Exactly solvable pieces for the spin-1/2 Heisenberg model on the breathing kagome lattice, J = (1, 3/4)

Spins 1/2 sit on the infinite breathing kagome lattice. Its 2D cell has three sites (A1 to A3), and A2(1,−1) is A2 shifted by (1,−1) cells. Each cell's six bonds form two symmetry classes:
class 1, J₁ = 1: A1–A2, A1–A3, A2–A3 (making triangles)
class 2, J₂ = 3/4: A1–A2(1,−1), A1–A3(0,−1), A2–A3(−1,0) (making triangles)
H = Σ J Sᵢ·Sⱼ counts each bond once, with ħ = 1. Bound the ground-state energy per site, e.

Decimal bounds are rounded outwards (lower ones down, upper ones up). Gaps and percentages come from the printed numbers.

Let cₖ be the mean of ⟨S·S⟩ over class k. The classes have 1 and 1 bonds per site, so e = c₁ + (3/4)c₂. An operator inequality on a small piece, averaged over its symmetry copies, constrains c₁ and c₂ in any state. Minimizing e under such constraints gives a lower bound. A piece's sites are numbered as listed, and a sum of spins shares its letter with its quantum number.

Single bonds allow −3/4 ≤ c₁, c₂ ≤ 1/4, so e ≥ −21/16, with the optimum c = (−3/4, −3/4).

Stars.
(a) On the three-arm star {A1, A2, A3, A3(0,−1)}, K = S₂+S₃+S₄ and T = S₁+K give S₁·K = (1/2)T(T+1) − (1/2)K(K+1) − 3/8, with minimum −5/4 at (K, T) = (3/2, 1) (next −3/4 at (1/2, 0), then 1/4 at (1/2, 1)). Its bonds 1–2, 1–3 (class 1) and 1–4 (class 2) give 2c₁ + c₂ ≥ −5/4, which the last optimum's −9/4 violates.
(b) On the four-arm star {A1, A2, A3, A3(0,−1), A2(1,−1)}, K = S₂+S₃+S₄+S₅ and T = S₁+K give S₁·K = (1/2)T(T+1) − (1/2)K(K+1) − 3/8, with minimum −3/2 at (K, T) = (2, 3/2) (next −1 at (1, 1/2), then 0 at (0, 1/2)). Its bonds 1–2, 1–3 (class 1) and 1–4, 1–5 (class 2) give 2c₁ + 2c₂ ≥ −3/2, which the last optimum's −3 violates.
By (a) and (b), e = (1/4)(2c₁ + c₂) + (1/4)(2c₁ + 2c₂) ≥ −5/16 − 3/8 = −11/16, now at c = (−1/2, −1/4).

Simplices.
(c) On the triangle {A1, A3(0,−1), A2(1,−1)}, T = S₁+S₂+S₃ gives S₁·S₂ + S₁·S₃ + S₂·S₃ = (1/2)T(T+1) − 9/8, with minimum −3/4 at T = 1/2 (next 3/4 at 3/2). Its three bonds of class 2 give 3c₂ ≥ −3/4, which the last optimum's −3/4 just meets.
(d) The triangle {A1, A2, A3} has the levels of (c). Its three bonds of class 1 give 3c₁ ≥ −3/4, which the last optimum's −3/2 violates.
By (c) and (d), e = (1/4)(3c₂) + (1/3)(3c₁) ≥ −3/16 − 1/4 = −7/16, now at c = (−1/4, −1/4).

Pieces with weighted inner bonds gain nothing, as c = (−1/4, −1/4) still satisfies all 12 inequalities kept for these pieces, which aren't listed here.

Trial states give upper bounds.
Point the spins in a plane, with A1 at 0°, A2 at 120°, A3 at 240° in every cell. Then c₁ = (1/4)cos 120° and c₂ = (1/4)cos 120°, so e ≤ −7/32 = −0.21875.
Or isolate the bonds {A1, A2} and {A2(0,1), A3(0,1)} and the bond {A3, A1(0,1)}, repeated by (1,0) and (1,−2). Rotation-averaged ground states make all other bonds vanish. So e ≤ (−2 × 3/4 − 9/16)/6 = −11/32 = −0.34375.

Each row keeps the pieces above it, except in the last column. Gaps run from the exact fractions above to the −11/32 of the product of pieces, relative to its magnitude.
pieces added | inequalities kept for these pieces (the strongest for each left side) | e ≥ | gap | e ≥ from these and single bonds
single bonds | 4 | −1.3125 | 282% | −1.3125
stars | 5 | −0.6875 | 100% | −0.6875
simplices | 2 | −0.4375 | 27% | −0.4375
pieces with weighted inner bonds | 12 | −0.4375 | 27% | −0.4792
The last column also rests on:
  5c₁ + 2c₂ ≥ −9/4, from weights 2 (1–2, 1–3, 1–4) and 1 (3–4) on the tailed triangle {A1, A3(0,−1), A2, A3}
  3c₁ + 3c₂ ≥ −3/2, from weights 1 (1–2, 1–3, 1–4, 1–5, 2–3, 4–5) on the bow tie {A1, A2, A3, A3(0,−1), A2(1,−1)}
  for pieces with weighted inner bonds, e = (1/12)(5c₁ + 2c₂) + (7/36)(3c₁ + 3c₂) ≥ −3/16 − 7/24 = −23/48
Of the inequalities kept in all rows together, 13 aren't printed above, as no bound in the table needs them.

So −0.4375 ≤ e ≤ −0.3437. The product of pieces, with c = (−1/4, −1/8), leaves slack 3/8 in (c) and 0 in (d). Multiplied by 1/4 and 1/3, that is 100% and 0% of the gap of 3/32. With e ≤ −11/32, single bonds and the lettered inequalities force −0.250 ≤ c₁ ≤ −0.156; −0.250 ≤ c₂ ≤ −0.125.